Bounds on BH₂⁵⁺ (line with spacings R and 2R, R = 1 bohr) carried over from other molecules

Two electrons move in the continuum around fixed nuclei: H(1), B and H(2) lie on a line in that order, with spacings R and 2R, where R = 1. In atomic units Ĥ = h₁ + h₂ + 1/r₁₂, with h = −∇²/2 − 1/r_H(1) − 5/r_B − 1/r_H(2). Energies omit the nuclear repulsion, 5/1 + 5/2 + 1/3 ≈ 7.833. The point group is C∞v, of whose rotations about the z axis only multiples of 45° are used to sort the states. How well do certified results for other charges and sizes bound the energy E of its lowest singlet and triplet, with no new integral?

Bounds are rounded outwards (lower ones down, upper ones up), with L/κ and its weighted sum rounded down and the cost of missing charge up. Percentages come from the printed numbers.

Let another molecule have the certified lower bound L, and fit on some of these centres when enlarged κ times. Scaling gives κT − ΣZ/r + 1/r₁₂ ≥ L/κ with its charges Z, where T is the kinetic energy. From a library of solved molecules of comparable charge and size, a linear program picks some, with weights w that use no more repulsion than Ĥ has (Σw ≤ 1), and leave a share t = 1 − Σwκ ≥ 0 of T. If charges totalling z are missing once w is rounded down, they and tT are bounded like a hydrogenic atom, which costs z²/t for singlets and 5z²/(8t) for triplets. Then E is at least Σ wL/κ less that cost. Each row names a molecule, its charges and the centres that it is put on, and κ is the first two centres' distance here over that in the molecule (rounded up if irrational).

singlets of diatomics | L | κ | Z at H(1) | Z at B | Z at H(2) | L/κ | w
BH⁴⁺ (5, 1) on B, H(2) | −23.032 | 2/2 = 1 | 0 | 5 | 1 | −23.032 | 1/3
BHe⁵⁺ (5, 2) on B, H(2) | −24.034 | 2/2 = 1 | 0 | 5 | 2 | −24.034 | 1/3
BLi⁶⁺ (5, 3) on B, H(1) | −28.180 | 1/1 = 1 | 3 | 5 | 0 | −28.180 | 1/3
weighted sum |  | 1 | 1 | 5 | 1 | −25.0820 | 1

No charge is missing, so E ≥ −25.0820.

singlets of up to three centres | L | κ | Z at H(1) | Z at B | Z at H(2) | L/κ | w
BHeH⁶⁺ (2, 5, 1) on H(1), B, H(2) | −27.074 | 1/1 = 1 | 2 | 5 | 1 | −27.074 | 0.5
BH⁴⁺ (5, 1) on B, H(2) | −23.032 | 2/2 = 1 | 0 | 5 | 1 | −23.032 | 0.5
weighted sum |  | 1 | 1 | 5 | 1 | −25.0530 | 1

No charge is missing, so E ≥ −25.0530. From above, the library's best singlet trial function for this shape, that of BHeH⁶⁺ (1, 5, 2) on H(1), B, H(2), with κ = 1, has T ≤ 22.023, 1/r₁₂ ≤ 2.814 and Σ1/r ≥ 2.014 at H(1), 9.372 at B and 0.997 at H(2), so E ≤ 22.023 + (2.814 − 2.014 − 5·9.372 − 0.997) ≤ −25.034.

triplets of diatomics | L | κ | Z at H(1) | Z at B | Z at H(2) | L/κ | w
BeHe⁴⁺ (4, 2) on B, H(1) | −13.829 | 1/1.25 = 0.8 | 2 | 4 | 0 | −17.287 | 5/12
BHe⁵⁺ (5, 2) on B, H(2) | −17.661 | 2/2 = 1 | 0 | 5 | 2 | −17.661 | 5/12
NHe⁷⁺ (7, 2) on B, H(2) | −32.697 | 2/1.5 = 4/3 | 0 | 7 | 2 | −24.523 | 1/12
OHe⁸⁺ (8, 2) on B, H(1) | −46.748 | 1/0.6 = 5/3 | 2 | 8 | 0 | −28.049 | 1/12
weighted sum |  | 1 | 1 | 5 | 1 | −18.9427 | 1

No charge is missing, so E ≥ −18.9427.

triplets of up to three centres | L | κ | Z at H(1) | Z at B | Z at H(2) | L/κ | w
BeH₂⁴⁺ (1, 4, 1) on H(1), B, H(2) | −11.906 | 1/1.25 = 0.8 | 1 | 4 | 1 | −14.883 | 0.899
CHeH⁷⁺ (1, 6, 2) on H(1), B, H(2) | −26.680 | 1/0.8 = 1.25 | 1 | 6 | 2 | −21.344 | 0.05
OH⁷⁺ (8, 1) on B, H(1) | −42.313 | 1/0.6 = 5/3 | 1 | 8 | 0 | −25.388 | 0.05
weighted sum |  | 25951/30000 | 0.999 | 4.296 | 0.999 | −15.7165 | 0.999

With z = 0.001 + 0.704 + 0.001 and t = 4049/30000, E ≥ −15.7165 − 2.3082 = −18.0247. From above, the library's best triplet trial function for this shape, that of BeH₂⁴⁺ (1, 4, 1) on H(1), B, H(2), with κ = 0.8, has T ≤ 9.921, 1/r₁₂ ≤ 0.816 and Σ1/r ≥ 2.256 at H(1), 4.922 at B and 0.695 at H(2), so E ≤ 9.921/0.8² + (0.816 − 2.256 − 5·4.922 − 0.695)/0.8 ≤ −17.929.

Solving this system directly shows the losses. In brackets is each bound's distance from the direct upper bound, relative to the ionization energy (the ion's ground energy, from a separate trial function, less this level's upper bound: −14.002 + 25.037 = 11.035 for ¹Σ⁺, −14.002 + 17.950 = 3.948 for ³Σ⁺):

spin | direct enclosure | direct, without electron repulsion | carried lower bounds | carried upper bound
singlet | [−25.0378018, −25.0377866] | −28.012 (27%) | −25.0820 (0.40%), −25.0530 (0.14%) | −25.034 (0.034%)
triplet | [−17.951400, −17.950651] | −19.034 (27%) | −18.9427 (25%), −18.0247 (1.9%) | −17.929 (0.55%)

The carried bounds alone put the triplet at least 7.0093 above the singlet.